The scattering length of the tail 1/r⁷ + 4/r¹⁴ outside a hard core in the s wave, bounded by its Born series

In the continuum in three dimensions, H = −∇² + g v(r) (ħ = 1, mass ½), with v(r) = 1/r⁷ + 4/r¹⁴ outside a hard core at r = 1, where the wavefunction vanishes. At zero energy and ℓ = 0 the radial function R approaches 1 − a/r. How tightly do N Born terms confine a at g = −21 and g = 150, and what changes with ℓ = 1?

Bounds are rounded outwards (lower ones down, upper ones up), as is the limit on the eigenvalues x, but coefficients in formulas go to the nearest. Percentages, except shares of μ, come from the printed numbers.

Expand r R = Σ(−g)ⁿfₙ from the free solution f₀ = r − 1. Later orders are bounded and solve −fₙ₊₁″ = v fₙ with fₙ₊₁(1) = 0. Then a = 1 + m₀g − m₁g² + m₂g³ − …, with mₙ = fₙ₊₁(∞).

v f₀ = 1/r⁶ − 1/r⁷ + 4/r¹³ − 4/r¹⁴
f₁ = 61/2860 − 1/(20r⁴) + 1/(30r⁵) − 1/(33r¹¹) + 1/(39r¹²)
m₀ = 61/2860 ≈ 0.02132867
m₁ ≈ 0.0006294942, m₂ ≈ 0.00002257749, m₃ ≈ 8.355340×10⁻⁷, m₄ ≈ 3.112001×10⁻⁸, m₅ ≈ 1.160737×10⁻⁹, m₆ ≈ 4.330817×10⁻¹¹

These are moments of a positive measure μ on the eigenvalues x of the Birman–Schwinger kernel K = √v (−∇²)⁻¹ √v, and a − 1 = ∫ g dμ/(1 + gx). Here Tr K = 23/390 ≈ 0.058974 and Tr K² = 127223/85328100 ≈ 0.0014910, which exceeds each x², so 0 < x < 1/25. For g > −25, Jensen's inequality for dμ shows that 1 + (61g/2860)/(1 + 0.0295140g) is below a for repulsion and above it for attraction. For x dμ it gives a ≤ 1 + 61g/2860 − 0.000629494g²/(1 + 0.0358661g). For (1 − 25x)dμ, whose mean is (m₁ − 25m₂)/(m₀ − 25m₁) ≈ 0.0116354, it gives a ≥ 1 + 0.00788491g/(1 + 0.0116354g) + 0.0134438g/(1 + g/25). With m₀m₂ − m₁² ≈ 8.5285×10⁻⁸, m₀m₃ − m₁m₂ ≈ 3.6084×10⁻⁹ and m₁m₃ − m₂² ≈ 1.6221×10⁻¹¹, the two-point Gauss rule sharpens the first formula to 1 + (61g/2860 + 0.000272929g²)/(1 + 0.0423103g + 0.000190195g²). Decimals are shown rounded, while these formulas, the Born sums and the bounds use unrounded ones. The tables use such rules for N moments, fixing nodes at the ends of the range as needed (Radau, Lobatto), and gaps are relative to a − 1 as found by direct integration.

At g = −21 the sector has no bound state, since 21 < 25:
N | Born sum | lower | upper | gap
1 | 0.5521 | −1.80 | 0.56 | 140%
2 | 0.2745 | −1.19 | −0.17 | 61%
3 | 0.06540 | −0.99 | −0.57 | 25%
4 | −0.09709 | −0.86 | −0.6766 | 11%
5 | −0.2242 | −0.714 | −0.68374 | 1.8%
6 | −0.3237 | −0.6863 | −0.684185 | 0.13%
7 | −0.4017 | −0.684266 | −0.68419847 | 0.0040%
Direct integration (uncertified) gives −0.68419889, so the four-term sum misses by 35% and the Gauss rule by 0.45%.

At g = 150 the series diverges, its radius being below m₀/m₁ ≈ 33.88:
N | Born sum | lower | upper | gap
1 | 4.199 | 1.457 | 4.20 | 332%
2 | −9.964 | 1.589 | 2.176 | 71%
3 | 66.23 | 1.718 | 1.980 | 32%
4 | −356.8 | 1.803 | 1.920 | 14%
5 | 2006 | 1.808 | 1.8327 | 3.0%
6 | −11220 | 1.82548 | 1.8313 | 0.70%
7 | 62780 | 1.82564 | 1.82643 | 0.096%
Direct integration (uncertified) gives 1.82629, so the upper bound has 80% of the slack at N = 4.

With ℓ = 1, R approaches r − a/r², r²R = Σ(−g)ⁿfₙ, f₀ = r³ − 1 and −fₙ₊₁″ + 2fₙ₊₁′/r = v fₙ with fₙ₊₁(1) = 0:
v f₀ = 1/r⁴ − 1/r⁷ + 4/r¹¹ − 4/r¹⁴
f₁ = 97/1080 − 1/(10r²) + 1/(40r⁵) − 1/(27r⁹) + 1/(45r¹²)
m₀ = 97/1080 ≈ 0.08981481
m₁ ≈ 0.001371408, m₂ ≈ 0.00003515090, m₃ ≈ 9.641286×10⁻⁷
Now Tr K = 17/360 ≈ 0.047222 and Tr K² = 219629/257774400 ≈ 0.00085202, so 0 < x < 1/34. For g > −34, 1 + 0.0501462g/(1 + 0.00408173g) + 0.0396686g/(1 + g/34) ≤ a ≤ 1 + 97g/1080 − 0.00137141g²/(1 + 0.0256312g). At g = −21 that is −2.331 ≤ a ≤ −2.195, around the integrated −2.2689, a gap of 4.2% instead of 25%. The Gauss rule 1 + (97g/1080 + 0.00132990g²)/(1 + 0.0300764g + 0.0000678737g²) gives a ≤ −2.2627. Numerically, the largest x is 1/35.78 instead of 1/26.80, and its share of μ 49% instead of 75%.